The fourth gap of the optical superlattice 4 cos 4x + 3 cos 8x − 10 cos 10x

An atom on the infinite line has H = −d²/dx² + V with V = 4 cos 4x + 3 cos 8x − 10 cos 10x, of period π, in recoil units. Bound the gap between bands 4 and 5.

Bounds are rounded outwards (lower ones down, upper ones up). Percentages, and bounds on the gap for this V, come from the printed numbers.

V is even, so by Floquet theory gap n lies between the levels aₙ and bₙ that grow out of cos nx and sin nx. Here they are a₄ and b₄, of period π. Subdividing the period proves V ≥ v = −12.4, against −17 from the amplitudes alone.

a₄ is the third level among 1, cos 2x, cos 4x, …, where
V × 1 = 4 cos 4x + 3 cos 8x − 10 cos 10x
V cos 2x = 2 cos 2x + 3.5 cos 6x − 5 cos 8x + 1.5 cos 10x − 5 cos 12x
V cos 4x = 2 + 1.5 cos 4x − 5 cos 6x + 2 cos 8x + 1.5 cos 12x − 5 cos 14x
V cos 6x = 3.5 cos 2x − 5 cos 4x + 2 cos 10x + 1.5 cos 14x − 5 cos 16x
Twice the mean of f(H − E)g, for f and g up to cos 6x, is the matrix

  [−2E, 0, 4, 0]
  [0, 6 − E, 0, 3.5]
  [4, 0, 17.5 − E, −5]
  [0, 3.5, −5, 36 − E]

At E = 16.76 its pivots in Gaussian elimination (exact in sign) are −33.5, −10.8, 1.22 and −0.158. As three are negative, min–max gives a₄ < 16.76. On the omitted waves H − E ≥ q² + v − E, where q ≥ 8 is the wave number. So the Schur complement is at least the matrix minus Σ uuᵀ/(q² + v − E), with u each wave's column of couplings. For the lower bound take E = 16.52:

omitted | u | denominator
cos 8x | (3, −5, 2, 0) | 64 − 12.4 − 16.52 = 35.08
cos 10x | (−10, 1.5, 0, 2) | 100 − 12.4 − 16.52 = 71.08
cos 12x | (0, −5, 1.5, 0) | 144 − 12.4 − 16.52 = 115.08
cos 14x | (0, 0, −5, 1.5) | 196 − 12.4 − 16.52 = 167.08
cos 16x | (0, 0, 0, −5) | 256 − 12.4 − 16.52 = 227.08

The entries that change are
(1, 1): −33.04 − 9/35.08 − 100/71.08 ≈ −34.703422
(1, 2): 0 + 15/35.08 + 15/71.08 ≈ 0.638624
(1, 3): 4 − 6/35.08 ≈ 3.828962
(1, 4): 0 + 20/71.08 ≈ 0.281373
(2, 2): −10.52 − 25/35.08 − 2.25/71.08 − 25/115.08 ≈ −11.481551
(2, 3): 0 + 10/35.08 + 7.5/115.08 ≈ 0.350235
(2, 4): 3.5 − 3/71.08 ≈ 3.457794
(3, 3): 0.98 − 4/35.08 − 2.25/115.08 − 25/167.08 ≈ 0.696794
(3, 4): −5 + 7.5/167.08 ≈ −4.955111
(4, 4): 19.48 − 4/71.08 − 2.25/167.08 − 25/227.08 ≈ 19.300165

The pivots become −34.7, −11.5, 1.13 and 0.0678. As only two are negative, a₄ ≥ 16.52.

b₄ is the second level among sin 2x, sin 4x, sin 6x, …, where
V sin 2x = −2 sin 2x + 0.5 sin 6x + 5 sin 8x + 1.5 sin 10x − 5 sin 12x
V sin 4x = −1.5 sin 4x + 5 sin 6x + 2 sin 8x + 1.5 sin 12x − 5 sin 14x
V sin 6x = 0.5 sin 2x + 5 sin 4x + 2 sin 10x + 1.5 sin 14x − 5 sin 16x
V sin 8x = 5 sin 2x + 2 sin 4x + 2 sin 12x + 1.5 sin 16x − 5 sin 18x
Up to sin 8x the matrix is

  [2 − E, 0, 0.5, 5]
  [0, 14.5 − E, 5, 2]
  [0.5, 5, 36 − E, 0]
  [5, 2, 0, 64 − E]

At E = 13.33 its pivots are −11.3, 1.17, 1.32 and −2.88. As two are negative, b₄ < 13.33. For the lower bound take E = 13.14:

omitted | u | denominator
sin 10x | (1.5, 0, 2, 0) | 100 − 12.4 − 13.14 = 74.46
sin 12x | (−5, 1.5, 0, 2) | 144 − 12.4 − 13.14 = 118.46
sin 14x | (0, −5, 1.5, 0) | 196 − 12.4 − 13.14 = 170.46
sin 16x | (0, 0, −5, 1.5) | 256 − 12.4 − 13.14 = 230.46
sin 18x | (0, 0, 0, −5) | 324 − 12.4 − 13.14 = 298.46

The entries that change are
(1, 1): −11.14 − 2.25/74.46 − 25/118.46 ≈ −11.381259
(1, 2): 0 + 7.5/118.46 ≈ 0.063313
(1, 3): 0.5 − 3/74.46 ≈ 0.459710
(1, 4): 5 + 10/118.46 ≈ 5.084417
(2, 2): 1.36 − 2.25/118.46 − 25/170.46 ≈ 1.194344
(2, 3): 5 + 7.5/170.46 ≈ 5.043999
(2, 4): 2 − 3/118.46 ≈ 1.974675
(3, 3): 22.86 − 4/74.46 − 2.25/170.46 − 25/230.46 ≈ 22.684602
(3, 4): 0 + 7.5/230.46 ≈ 0.032544
(4, 4): 50.86 − 4/118.46 − 2.25/230.46 − 25/298.46 ≈ 50.732707

The pivots become −11.4, 1.19, 1.39 and 0.856. As only one is negative, b₄ ≥ 13.14.

So 3.19 ≤ a₄ − b₄ ≤ 3.62. With other numbers of waves in each sector:

waves | b₄ | a₄ | uncertainty/gap | time
3 | [13.11, 13.40] | [15.2, 18.0] | 91% | 3 ms
4 | [13.14, 13.33] | [16.52, 16.76] | 13% | 3 ms
5 | [13.14, 13.33] | [16.54, 16.69] | 10% | 3 ms
6 | [13.14, 13.31] | [16.54, 16.68] | 9.1% | 3 ms
7 | [13.1546, 13.1593] | [16.54, 16.68] | 4.3% | 3 ms
8 | [13.15488, 13.15516] | [16.5560, 16.5627] | 0.21% | 3 ms
9 | [13.154898, 13.154966] | [16.55636, 16.55661] | 0.0093% | 3 ms
10 | [13.154898, 13.154960] | [16.556373, 16.556413] | 0.0030% | 3 ms
11 | [13.154899, 13.154940] | [16.556373, 16.556411] | 0.0023% | 3 ms
12 | [13.15489997, 13.15490057] | [16.556374, 16.556400] | 0.00078% | 3 ms

The gap therefore lies in [3.40147343, 3.40150003]. Against a₄ ≈ 16.5564, the upper bound from four waves, 16.7514, is 0.1950 too high and the lower one, 16.5234, is 0.0330 too low. Using the smallest denominator throughout would leave it 0.5185 too low. Aronszajn's projection of V − v on the same waves leaves it 0.0212 too low.

Perturbatively, a₄ − b₄ is about twice the amplitude for scattering from wave number −4 to 4. Keeping only forward steps:
−4 → 0 → 4: 2×2/16 ≈ 0.250
−4 → 4: 1.5
Twice their sum is about 3.50, which is 1.03 times the true value.

Changing one amplitude:

amplitude of cos 10x | a₄ − b₄
10 | [3.40, 3.41]
0 | [3.41, 3.42]
−5 | [3.40, 3.41]
−10 | [3.40, 3.41]
−20 | [3.46, 3.47]
−30 | [3.65, 3.66]